Weighted Anderson clusters for a spin-½ Heisenberg strip with four sites and two triangles per cell

Each cell n ∈ ℤ has spins aₙ, bₙ, cₙ and dₙ of length ½ (ħ = 1), and

H = Σₙ [aₙ·bₙ + aₙ·dₙ + bₙ·cₙ + cₙ·dₙ + aₙ·cₙ + cₙ·aₙ₊₁].

Bound the ground-state energy per cell, e, by sharing each coupling among its copies in a finite cluster, equally and then optimally.

Gaps come from the printed, rounded bounds.

If the translates of K add up to H, then e is at least K's lowest level. All bounds are verified and rounded outwards. On the consecutive sites a₁, b₁, c₁, d₁, a₂ (written a₁…a₂), equal shares give

K = a₁·b₁ + a₁·d₁ + b₁·c₁ + c₁·d₁ + a₁·c₁ + c₁·a₂.

The sectors of K begin at −2 for total spin ½ (5 multiplets), −1 for 3/2 (4) and 1.5 for 5/2 (1). So e ≥ −2.

On b₁…d₂, equal shares give

K = a₂·b₂ + a₂·d₂ + (1/2) (b₁·c₁ + b₂·c₂ + c₁·d₁ + c₂·d₂) + a₂·c₂ + c₁·a₂.

The sectors of K begin at −1.897 for total spin ½ (14 multiplets), −1.581 for 3/2 (14), −1.037 for 5/2 (6) and 1.5 for 7/2 (1). The lowest is a root of 4λ³ + 11λ² + 7λ + 1. So e ≥ −1.897.

The lowest multiplet has ⟨b₁·c₁⟩ = −0.44 and ⟨b₂·c₂⟩ = −0.50; ⟨c₁·d₁⟩ = −0.44 and ⟨c₂·d₂⟩ = −0.50. To first order, moving part of a positive coupling to a copy with a higher mean raises the level. Optimizing and rounding gives

K = a₂·b₂ + a₂·d₂ + 0.638 b₁·c₁ + 0.362 b₂·c₂ + 0.638 c₁·d₁ + 0.362 c₂·d₂ + a₂·c₂ + c₁·a₂.

The sectors of K begin at −1.882 for total spin ½, −1.772 for 3/2, −1.054 for 5/2 and 1.5 for 7/2. The lowest is a root of 1000λ³ + 2543λ² + 1267λ + 43. So e ≥ −1.882.

Matrix-product states of bond dimension χ give e ≤ −1.640 (χ = 2), −1.832 (χ = 4), −1.8651 (χ = 8) and −1.86540 (χ = 16 to 48). For 13 of the 32 clusters tried, picked by their results, the table has the lower bound with equal shares, that level's total spin, and the bound with optimized shares. A gap is the distance to −1.86540 as a fraction of |e| ≈ 1.86540.

cluster | spins | states | equal shares | total spin | gap | optimized | gap | time
a₁…a₂ | 5 | 32 | −2 | ½ | 7.2% | −2 | 7.2% | 0.01 s
d₁…a₃ | 6 | 64 | −2 | degenerate | 7.2% | −2 | 7.2% | 0.01 s
b₁…d₂ | 7 | 128 | −1.897 | ½ | 1.7% | −1.882 | 0.89% | 0.01 s
a₁…d₂ | 8 | 256 | −2 | 0 | 7.2% | −1.882 | 0.89% | 0.02 s
a₁…a₃ | 9 | 512 | −1.933 | ½ | 3.6% | −1.8710 | 0.30% | 0.05 s
d₁…a₄ | 10 | 1024 | −1.933 | degenerate | 3.6% | −1.8710 | 0.30% | 0.2 s
b₁…d₃ | 11 | 2048 | −1.892 | ½ | 1.4% | −1.8680 | 0.14% | 0.2 s
a₁…d₃ | 12 | 4096 | −1.934 | 0 | 3.7% | −1.8676 | 0.12% | 0.5 s
b₁…a₄ | 12 | 4096 | −1.913 | 1 | 2.6% | −1.8667 | 0.070% | 0.3 s
c₁…b₄ | 12 | 4096 | −2.116 | 0 | 13% | −1.8693 | 0.21% | 0.6 s
d₁…c₄ | 12 | 4096 | −1.964 | degenerate | 5.3% | −1.8709 | 0.29% | 0.4 s
a₁…a₄ | 13 | 8192 | −1.911 | ½ | 2.4% | −1.86633 | 0.050% | 0.7 s
d₁…a₅ | 14 | 16384 | −1.911 | degenerate | 2.4% | −1.86633 | 0.050% | 5 s

So −1.86633 ≤ e ≤ −1.86540. The lower bound comes from the row a₁…a₄, by a separate certificate that is not printed. Optimized, b₁…d₂ already beats the −1.892 of eleven spins with equal shares. The cluster d₁…c₄, which cuts a₁·d₁, c₁·d₁, c₁·a₂ on the left and a₄·d₄, c₄·d₄, c₄·a₅ on the right, leaves an optimized gap of 0.00550, which is 4.2 times the 0.00130 of b₁…a₄, which cuts a₁·b₁, a₁·d₁, a₁·c₁ on the left and a₄·b₄, a₄·d₄, a₄·c₄ on the right.

On a₁…a₄, the rounded shares below, listed from left to right, prove e ≥ −1.8677. This cluster's −1.86633 in the table above uses the shares before rounding. At the optimum, some state of the lowest level gives all copies of a term one mean. The means are uncertified.

term | copies' means at equal shares | new shares | common mean at the optimum | trial state
aₙ·bₙ | −0.50, −0.46, −0.46 | 0.01, 0.49, 0.5 | −0.456 | −0.457
aₙ·dₙ | −0.50, −0.46, −0.46 | 0.01, 0.49, 0.5 | −0.456 | −0.457
bₙ·cₙ | −0.46, −0.45, −0.34 | 0.08, 0.54, 0.38 | −0.456 | −0.457
cₙ·dₙ | −0.46, −0.45, −0.34 | 0.08, 0.54, 0.38 | −0.456 | −0.457
aₙ·cₙ | 0.23, 0.21, 0.15 | 0.04, 0.52, 0.44 | 0.208 | 0.208
cₙ·aₙ₊₁ | −0.25, −0.25, −0.50 | 0.29, 0.53, 0.18 | −0.251 | −0.247

Periodic rings have the uncertified energies per cell −1.8819 for 2 cells (below [−1.86633, −1.86540]), −1.8636 for 3 (above) and −1.8657 for 4 (inside).

With coupling J on cₙ·aₙ₊₁, the cluster b₁…d₂ has these rounded best shares. The upper bounds use χ ≤ 16.

J | equal-share bound | shares of bₙ·cₙ | cₙ·dₙ | e ≥ | e ≤
0.25 | −1.7579 | 0.65, 0.35 | 0.65, 0.35 | −1.75703 | −1.75622
0.5 | −1.7834 | 0.64, 0.36 | 0.64, 0.36 | −1.7801 | −1.7763
1.5 | −2.094 | 0.65, 0.35 | 0.65, 0.35 | −2.058 | −2.022
2 | −2.353 | 0.675, 0.325 | 0.675, 0.325 | −2.289 | −2.239